The second [3,1]P° level of four electrons on a many-valley donor of charge 18, by projecting the repulsion

In an isotropic effective-mass model, four electrons with spin and valley labels are bound to a fixed charge Z = 18. In the continuum and in effective hartree, H = Σᵢ(pᵢ²/2 − 18/rᵢ) + Σᵢ<ⱼ 1/rᵢⱼ. The sector [3,1]P° has an orbital function of Young symmetry [3,1] (three electrons can share an orbital, but not four), L = 1 and odd parity, with multiplets at E₁ ≤ E₂ ≤ …. Enclose E₂.

Bounds and ranges are rounded outwards (lower ends down, upper ends up), with the blocks' levels rounded down. The shares kept and each step's gap come from the printed numbers.

Without repulsion the orbitals lie at −162/n², and [3,1]P° begins with 1s³2p at −526.5; 1s³3p at −504; 1s³4p at −496.125. So E₂ ≥ −504. As Z → ∞ the second level becomes 1s³3p. The hydrogenic Slater integrals of 1s³3p, in units of Z, are F⁰ = 5/8 for 1s²; F⁰ = 1783/16384, G¹ = 891/65536 for 1s3p.

For a projector P on pair functions, Cauchy–Schwarz gives 1/r₁₂ ≥ P(P r₁₂ P)⁻¹P (Bazley). With a single function this replaces ⟨1/r₁₂⟩ by 1/⟨r₁₂⟩. At Z = 18 the six pairs of 1s³3p [3,1]P° are:
pair | number | ⟨1/r₁₂⟩ | ⟨r₁₂⟩ | share kept
1s² [2]S | 3 | F⁰ = 11.25 | 0.1215 | 73%
1s3p [1,1]P° | 2 | F⁰ − G¹/3 = 1.877 | 0.7020 | 76%
1s3p [2]P° | 1 | F⁰ + G¹/3 = 2.040 | 0.6990 | 70%
Summed over pairs, that keeps 29.0 of a repulsion of 39.5.

Let P cover all pairs from 1s, 2p–3p, so that an electron outside this set feels no repulsion. Lower all omitted orbitals of each l to the first of them, written for instance ≥4p (Fox). This comparison Hamiltonian splits into blocks. The inner block, with all four in the set, has 16 states, starting at −491.130 and −474.582. The others have infinitely degenerate levels. Here are the lowest few, one for each symmetry of the core, which is named by its largest component:
1s³ [3]S + ≥4p: −461.178 − 162/16 ≥ −471.303
1s²2p [2,1]P° + ≥2s: −349.196 − 162/4 ≥ −389.696
No such block undercuts −474.582, so E₂ ≥ −474.582.

Next we add hydrogenic shells or compact orbitals r^(l+j) exp(−36r), j = 0, 1, …, whose one-electron levels are also replaced by lower bounds. Compact (1,1) means one s and one p in all. At each step E₂ lies above the lesser of the two block columns, and below full CI in the same orbitals, all verified in interval arithmetic. Gaps are relative to 38.379, the best CI energy's rise above −504, and times leave out the integrals and the other moves.
step | added | states | inner block's second level | lowest other block | CI | gap | seconds | other moves tried, and their gaps
1 | 1s, 2p–3p | 16 | −474.582 | [3]S + ≥4p at −471.303 | −463.920 | 28% | 0.2 | –
2 | compact (1,1) | 108 | −468.929 | [3]S + ≥4p at −465.715 | −464.267 | 12% | 0.08 | 4p: 26%
3 | compact (2,2,1) | 732 | −467.454 | [3]S + ≥4p at −464.356 | −464.710 | 7.1% | 0.3 | 4p: 9.9%
4 | 4p | 1265 | −467.258 | [3]S + ≥5p at −460.710 | −465.326 | 5.0% | 0.4 | compact (3,3,2,1): 5.2%; 3d: 7.1%
5 | compact (3,3,2,1) | 5352 | −466.749 | [3]S + ≥5p at −460.314 | −465.482 | 3.3% | 1.5 | 5p: 4.7%; 3d: 5.0%
6 | compact (5,4,3,2) | 18216 | −466.493 | [3]S + ≥5p at −460.136 | −465.554 | 2.4% | 5.2 | 5p: 3.0%; 3d: 3.3%
7 | 5p | 23394 | −466.448 | [3]S + ≥6p at −458.155 | −465.604 | 2.2% | 7.4 | 3d: 2.4%
8 | 6p | 29592 | −466.429 | [3]S + ≥7p at −456.962 | −465.621 | 2.1% | 8.7 | 3d: 2.2%
Thus −466.429 ≤ E₂ ≤ −465.621, from step 8.

These diagnostics are uncertified, and use unrounded values. The last CI state's repulsion of 37.1 comes mainly from the pair symmetries below. The fourth column is the share that the projection misses in each step's own CI state. The last is how far the second inner level, whichever state that then is, falls if this symmetry's repulsion is dropped.
symmetry | pairs | repulsion | missed at steps 1–8 | fall
[2]S | 3.00 | 32.1 | 26%, 6.6%, 3.3%, 3.3%, 2.4%, 1.9%, 1.9%, 1.9% | 32.3
[1,1]P° | 2.00 | 3.25 | 24%, 16%, 9.0%, 3.8%, 1.8%, 1.1%, 0.85%, 0.77% | 3.30
[2]P° | 1.00 | 1.76 | 31%, 19%, 9.9%, 4.9%, 2.4%, 1.6%, 1.4%, 1.3% | 1.73
In all 0.65 is missed, 93% of it in [2]S pairs, against a last gap of 0.808. Traces aside, the CI state (in brackets, the inner block's) has 3.000 (3.000) s and 1.000 (1.000) p electrons, and in unscreened orbitals it includes 89.0% (90.6%) 1s³3p, 7.7% (5.6%) 1s³4p, 1.7% (1.5%) 1s³2p and 0.75% (0.48%) 1s³5p.

The [3,1]P° continuum starts at the lowest [3]S level of three electrons, which a separate calculation puts in [−453.06, −453.05]. So E₂ is bound by 12.56 to 13.38. Step 8's other eigenvalues put E₁ in [−482.395, −481.606]. With the inner block's next level in place of its second, the lower bound on E₃ first clears −465.621 at step 3, with −464.356, and reaches −460.875 at step 8, which proves E₃ − E₂ ≥ 4.746.

Beyond first order, Δ = E₂ + (14/9)Z² − 2.19695Z lies in [−1.975, −1.166]. Projection and CI at other charges give:
Z = 6 (1s, 2p–6p + 14 compact): E₂ in [−44.228, −44.057], Δ in [−1.410, −1.238]
Z = 10 (1s, 2p–6p + 14 compact): E₂ in [−135.174, −134.799], Δ in [−1.588, −1.212]